9 to 20 fermions held together by anharmonic springs in one dimension

N identical fermions move in the one-dimensional continuum at zero total momentum, with H = Σpᵢ²/2m + Σv(rᵢⱼ) over all pairs and v(r) = r² + r⁴. Units are ħ = m = 1. They have three spin states. Bound the bottom E of the spectrum when these hold 3 + 3 + 3, 4 + 4 + 4 or 7 + 7 + 6 particles.

Bounds are rounded outwards (lower ones down, upper ones up), with each boson energy in the summary rounded up. Gaps come from the printed numbers.

Pairs. At zero total momentum H is the sum over pairs of ap² + v with a = 2/N (Hall–Post), so an even pair is above that operator's lowest even level, and an odd pair above its lowest odd one. Even pairs outnumber odd ones by at most Σ(column − row) over the Young diagram whose columns are the spin populations.
Stars. H is also half the sum, over each choice of a central particle, of the others moving independently around it in ap² + v with a = 1/(N − 1) (Lévy-Leblond). They must fill its levels by Pauli's rule. Let Fₙ be the sum of the lowest n, and F′ₙ the same for particles that must vanish at the centre, which see each odd level twice. A spin state with n particles then contributes [(N − n)Fₙ + nF′ₙ₋₁]/2.
Upper bounds come from determinants of oscillator orbitals, the lowest being exp(−r²/2s). With Q quanta, their internal kinetic energy is (Q + (1/2)(N − 1))/2s, and their potential energy is a sum of Talmi integrals Iₖ, the means of v in the densities r²ᵏ exp(−r²/2s). As v is convex in r², any tangent α + λr² lies below it, and that solvable problem bounds E from the same side (envelope theory).

N = 3 + 3 + 3. At a = 2/9 the even and odd levels are at least 0.580 and 1.890. The diagram gives 0, so at least 18 of the 36 pairs are odd, and E ≥ 18 × 0.580 + 18 × 1.890 ≥ 44.46. At a = 1/8 the lowest states are at or above 0.419, 1.352, 2.442 and 3.645, so E ≥ 9 F₃ + 4.5 F′₂ = 9 × 4.213 + 4.5 × 2.704 ≥ 50.08. The determinant has Q = 9 and ⟨H⟩ = 6.5/s + (963/64)I₀ + (225/16)I₁ − (27/32)I₂ + (45/16)I₃ + (315/64)I₄. At s = 0.135, I₀, I₁, … ≈ 0.189675, 0.678375, 1.31287, 2.09317, 3.01927, so ⟨H⟩ ≈ 48.148 + 32.033 and E ≤ 80.19. The tangent at r = 0.73 has α ≈ −0.28398 and λ ≈ 2.0658, so E ≥ 36α + 13√(18λ) ≥ 69.04.

N = 4 + 4 + 4. At a = 1/6 the even and odd levels are at least 0.493 and 1.597. The diagram gives −6, so at least 36 of the 66 pairs are odd, and E ≥ 30 × 0.493 + 36 × 1.597 ≥ 72.2. At a = 1/11 the lowest states are at or above 0.351, 1.126, 2.023, 3.010 and 4.071, so E ≥ 12 F₄ + 6 F′₃ = 12 × 6.510 + 6 × 5.262 ≥ 109.6. The determinant has Q = 18 and ⟨H⟩ = 11.75/s + ⟨V⟩. At s = 0.113, ⟨H⟩ ≈ 104.0 + 68.2 and E ≤ 172.2. The tangent at r = 0.769 has α ≈ −0.3497 and λ ≈ 2.183, so E ≥ 66α + 23.5√(24λ) ≥ 147.0.

N = 7 + 7 + 6. At a = 1/10 the even and odd levels are at least 0.370 and 1.189. The diagram gives −38, so at least 114 of the 190 pairs are odd, and E ≥ 76 × 0.370 + 114 × 1.189 ≥ 163.6. At a = 1/19 the lowest states are at or above 0.259, 0.825, 1.470, 2.175, 2.930, 3.727, 4.562 and 5.433, so E ≥ 13 F₇ + 7 F′₆ + 7 F₆ + 3 F′₅ = 13 × 15.948 + 7 × 13.454 + 7 × 11.386 + 3 × 9.727 ≥ 410.3. The determinant has Q = 57 and ⟨H⟩ = 33.25/s + ⟨V⟩. At s = 0.0817, ⟨H⟩ ≈ 407.0 + 258.1 and E ≤ 665.1. The tangent at r = 0.844 has α ≈ −0.50742 and λ ≈ 2.4247, so E ≥ 190α + 66.5√(40λ) ≥ 558.4.

Summary. The first bound puts every pair in the even level. The gap is between the best lower bound and the upper one, relative to the trial state's kinetic energy.
N | no Pauli rule | parity | stars | envelope | upper bound | gap
3 + 3 + 3 | 20.88 | 44.46 | 50.08 | 69.04 | 80.19 | 23% (envelope)
4 + 4 + 4 | 32.5 | 72.2 | 109.6 | 147.0 | 172.2 | 24% (envelope)
7 + 7 + 6 | 70.3 | 163.6 | 410.3 | 558.4 | 665.1 | 26% (envelope)
Subtracting the energy of a Gaussian state of as many bosons proves that antisymmetry costs at least 69.04 − 21.01 = 48.03 for N = 9, 147.0 − 32.7 = 114.3 for N = 12 and 558.4 − 70.6 = 487.8 for N = 20.